A moment hierarchy for spins 3/2 on a ring of 12 with third-neighbour bonds

All 12 sites have spin s = 3/2. H = Σ J Sᵢ·Sⱼ over 24 bonds:
J = 3 on 1–2, 1–12, 2–3, 3–4, 4–5, 5–6, 6–7, 7–8, 8–9, 9–10, 10–11, 11–12
J = 2 on 1–4, 1–10, 2–5, 2–11, 3–6, 3–12, 4–7, 5–8, 6–9, 7–10, 8–11, 9–12
It has 1.7×10⁷ states and 24 site symmetries. Enclose its ground-state energy E₀.

Bounds, including those in the coupled state's steps, are rounded outwards (lower ones down, upper ones up). Gaps and percentages come from the printed bounds.

Luttinger–Tisza. The matrix J has det(x − J) = x²(x + 10)(x + 1)²(x − 1)²(x − 10)(x² − 27)². Its lowest eigenvalue is −10, so J + μ ⪰ 0 for μ = 10. Then H + ½Σ μSᵢ² is a sum of squares, and E₀ ≥ −½Σ μ s(s+1) = −½(12×10×3.75) ≥ −225.00. With s² instead, unentangled states have ⟨H⟩ ≥ −135.00.

Or split H into solvable pieces and their symmetry images, and add up the minima. S(A) sums the spins on the sites A:
  0.5 S₁·S(2,4,10,12) ≥ −0.5×(3/2)×(6 + 1) = −5.25 [12 images]
  0.5 S(1,3)·S(2,4,12) ≥ −0.5×3×(9/2 + 1) = −8.25 [12 images]
Pairs in several pieces get their full J: 6×0.5 = 3 on 1–2; 4×0.5 = 2 on 1–4 (and pairs equivalent by symmetry). So E₀ ≥ −12×5.25 − 12×8.25 = −162. Luttinger–Tisza's optimum would make 0.5 S(1,3)·S(2,4,12) ≈ −11.2, below its minimum.

From above, couple spins of sizes a and b to c (a ⊗ b → c), step by step. In a coupled state Sᵢ acts as gᵢS(A) (projection theorem), with g = 1 at first. Joining A to B adds the energy K times the product S(A)·S(B), where K = Σ J gᵢgⱼ over the bonds between them:
  Align S(2,8,10,12) to 6: g = 1/4.
  Align S(3,5,7,9) to 6: g = 1/4.
  S(3,5,7,9) with S₆, 6 ⊗ 3/2 → 9/2: product (24.75 − 42 − 3.75)/2 = −10.5, K = 2×2×(1/4) + 2×3×(1/4) = 2.5, energy −26.25; g scales by (42 − 10.5)/24.75 = 14/11 and −3/11.
  S(2,8,10,12) with S₁₁, 6 ⊗ 3/2 → 9/2: product (24.75 − 42 − 3.75)/2 = −10.5, K = 2×2×(1/4) + 2×3×(1/4) = 2.5, energy −26.25; g scales by (42 − 10.5)/24.75 = 14/11 and −3/11.
  S(2,8,10,11,12) with S₄, 9/2 ⊗ 3/2 → 6: product (42 − 24.75 − 3.75)/2 = 6.75, K = 0, energy 0; g scales by (24.75 + 6.75)/42 = 3/4 and 1/4.
  S(2,4,8,10,11,12) with S(3,5,6,7,9), 6 ⊗ 9/2 → 3/2: product (3.75 − 42 − 24.75)/2 = −31.5, K = 4×3×(21/88)×(7/22) + 5×2×(21/88)×(7/22) + 2×3×(1/4)×(7/22) + 2×(1/4)×(7/22) = 203/88, energy < −72.6647; g scales by (42 − 31.5)/3.75 = 14/5 and −9/5.
  S₁ with S(2…12), 3/2 ⊗ 3/2 → 0: product (0 − 3.75 − 3.75)/2 = −3.75, K = 2×3×(147/220) + 2×(7/10) + 2×(147/220) = 371/55, energy −1113/44.
So E₀ ≤ −2×26.25 − 72.6647 − 1113/44 < −150.46, with S = 0.

Matrix-product states of spin 0 keeping 10, 30, 100 and 300 multiplets (5 s) certify E₀ ≤ −154.36, −154.85, −154.866 and −154.866. From below, minimize ⟨H⟩ over moments that obey ⟨O†O⟩ ≥ 0 for O in a growing span of operators, and two commutator conditions that any ground state meets. Quadratics are Sᵢ·Sⱼ, Sᵢ×Sⱼ and the symmetric traceless tensors SᵢᵃSⱼᵇ (also with i = j). Gaps are relative to the best trial energy, −154.866:
  the identity and the 12 spins, which is Luttinger–Tisza with the best μ (6 moments, <0.1 s): E₀ ≥ −225.00, gap 45%
  + quadratics on the 24 bonds (64 moments, <0.1 s): E₀ ≥ −156.12, gap 0.81%
  + quadratics on 54 pairs within distance 2 (125 moments, 0.1 s): E₀ ≥ −155.15, gap 0.18%
  + quadratics on all 66 pairs (126 moments, 0.2 s): no gain at this precision
  + ⟨[H, Sᵢ·Sⱼ×Sₖ]⟩ = 0 (126 moments, <0.1 s): no gain at this precision
  + ⟨[O†, [H, O]]⟩ ≥ 0 (126 moments, 0.3 s): E₀ ≥ −155.03, gap 0.11%
  + Sᵢ(Sⱼ·Sₖ) and Sᵢ·Sⱼ×Sₖ on connected sites (1125 moments, 3 s): E₀ ≥ −154.881, gap 0.0097%
So −12.9068 ≤ E₀/12 ≤ −12.9055. Entanglement gains at least −135 + 154.866 = 19.866, and the enclosure's width, 0.015, is 0.076% of that.

The quadratics gain 69.85 in reaching −155.15. That bound falls to −160.47 (8% of the gain lost) without Sᵢ·Sⱼ, falls to −190.45 (51% of the gain lost) without Sᵢ×Sⱼ and barely changes without the tensors.

Uncertified mean ⟨Sᵢ·Sⱼ⟩ in the last relaxation (trial state in brackets):
  distance 1: −2.67 (−2.67) on 12 pairs like 1–2, −2.45 (−2.45) on 12 pairs like 1–4
  distance 2: 2.20 (2.20) on 12 pairs like 1–3, 2.12 (2.12) on 12 pairs like 1–5, 2.08 (2.08) on 6 pairs like 1–7
  distance 3: −2.11 (−2.12) on 12 pairs like 1–6
The pieces' gap of 4.6% arises as the trial state's unrounded correlations give 0.5 S₁·S(2,4,10,12) ≈ −5.12 against −5.25 and 0.5 S(1,3)·S(2,4,12) ≈ −7.79 against −8.25.

With ⟨H⟩ at most the trial energy, quadratics and commutators certify that in any ground state ⟨Sᵢ·Sⱼ⟩, averaged over the 12 pairs like 1–4, is in [−2.47, −2.42], below the unentangled limit −2.25. Likewise S(S+1) ≤ 0.3, so the total spin is 0. As no loop is frustrated, Lieb–Mattis agrees.